Bound states of a waveguide junction with four leads

· · · · · · · ↑ ·
· · · · · · A B ·
· · · · C · D · ·
· · E · F · G · ·
· H I J K L M N O
← P Q · R S T · ·
· · · · · · U · ·
· · · · · ← V → ·

The lettered columns are 2, 2, 1, 2, 2, 1, 2 and 2 wide, and the rows, from the top, 1, 1, 2, 2, 1, 1 and 2 high. Each arrow continues its row or column to infinity. With hard walls, bound the eigenvalues λₙ of −∇² below the continuum.

Bounds are rounded outwards (lower ones down, upper ones up). Gaps and binding energies come from the printed numbers.

The leads are 1 and 2 wide, so the continuum's edge is π²/4 = 2.467401. Cutting off the leads and separating these pieces, with Neumann conditions on all sides that aren't entirely wall, can only lower any level that lies below the edge:

piece | size | hard on | levels/π²
ADG | 1×4 | left, top | too high: (1/2)² + (1/8)² = 17/64
B | 2×1 | right, bottom | too high: (1/4)² + (1/2)² = 5/16
CF | 2×3 | left, right, top | too high: (1/2)² + (1/6)² = 5/18
E | 2×2 | left, right, top | too high: (1/2)² + (1/4)² = 5/16
HIJKLM | 10×2 | left | (1/20)² + 0 = 1/400; (3/20)² + 0 = 9/400; (1/4)² + 0 = 1/16; (7/20)² + 0 = 49/400; (9/20)² + 0 = 81/400; too high: (1/20)² + (1/2)² = 101/400
NO | 4×2 | right, bottom, top | too high: (1/8)² + (1/2)² = 17/64
PQ | 4×1 | right, bottom | too high: (1/8)² + (1/2)² = 17/64
RS | 4×1 | left, bottom | too high: (1/8)² + (1/2)² = 17/64
TU | 1×2 | right | too high: (1/2)² + 0 = 1/4
V | 1×2 | bottom | 0 + (1/4)² = 1/16; too high: 0 + (3/4)² = 9/16

With six values below 1/4, at most six levels lie there. Hard walls around HIPQ (4×3, with 25/144) and KLMRST (5×3, with 34/225) prove at least two.

Cut each lead off. A hard wall at the cut raises the levels. A Robin wall with the coefficient κ = √(t − ε), where t is that lead's threshold, can only lower any level that lies below the energy ε. With ε at the edge, finite elements (Lehmann–Goerisch from below, Ritz from above) bracket the count:

lead kept, in widths | Robin levels ≥ | hard levels ≤ | count | time
0 | 1.233, 1.386, 1.904, 1.981, 2.565 | 1.234, 1.391, 1.906, 2.582 | 3 to 4 | 0.7 s
1/2 | 1.233, 1.387, 1.904, 2.320, 2.565 | 1.234, 1.388, 1.905, 2.569 | 3 to 4 | 0.9 s
3/2 | 1.233, 1.387, 1.904, 2.394, 2.566 | 1.234, 1.388, 1.905, 2.537 | 3 to 4 | 1.1 s

Putting ε at each level gives the lower bounds below, and trial tails that decay at the rate κ give the upper ones. Binding is the edge minus the upper bound.

n | widest lead's κ | lower | upper | binding/edge | gap/binding
1 | 1.11 | 1.23352 | 1.23357 | 50.0% | 0.0041%
2 | 1.039 | 1.38713 | 1.38716 | 43.8% | 0.0028%
3 | 0.7499 | 1.90475 | 1.90479 | 22.8% | 0.0071%
4 | 0.1992 | 2.42764 | 2.42768 | 1.61% | 0.10%

So exactly four levels lie below the edge, and the hard walls miss one. The maps give the trial probabilities in percent (uncertified), with the sign of ψ, or ± where both signs matter.

n = 1, with under 1% in the leads:
 ·  ·  ·  ·  · <1 <1  ·
 ·  ·  · <1  · <1  ·  ·
 · <1  ·  2  · <1  ·  ·
 2  6  3 37 31  4  1 <1
<1  1  ·  5  7  1  ·  ·
 ·  ·  ·  ·  · <1  ·  ·
 ·  ·  ·  ·  · <1  ·  ·

n = 2, with under 1% in the leads:
  ·   ·   ·   ·   ·  <1  <1   ·
  ·   ·   ·  <1   ·  <1   ·   ·
  ·  +4   ·  <1   ·  <1   ·   ·
+21 +50  +2  −2  −6  −1  <1  <1
 +5  +7   ·  −1  −1  <1   ·   ·
  ·   ·   ·   ·   ·  <1   ·   ·
  ·   ·   ·   ·   ·  <1   ·   ·

n = 3, with under 1% in the leads:
  ·   ·   ·   ·   ·  <1  <1   ·
  ·   ·   ·  <1   ·  <1   ·   ·
  ·  <1   ·  +5   ·  <1   ·   ·
 −2  ±1  +4 +29 −22 −20  −7  <1
 <1  <1   ·  +2  −5  −3   ·   ·
  ·   ·   ·   ·   ·  <1   ·   ·
  ·   ·   ·   ·   ·  <1   ·   ·

n = 4, with 82% in the leads:
  ·   ·   ·   ·   ·  <1  <1   ·
  ·   ·   ·  <1   ·  <1   ·   ·
  ·  <1   ·  <1   ·  <1   ·   ·
 <1  <1  <1  <1  <1  <1  <1  <1
 <1  <1   ·  <1  <1  <1   ·   ·
  ·   ·   ·   ·   ·  <1   ·   ·
  ·   ·   ·   ·   · +18   ·   ·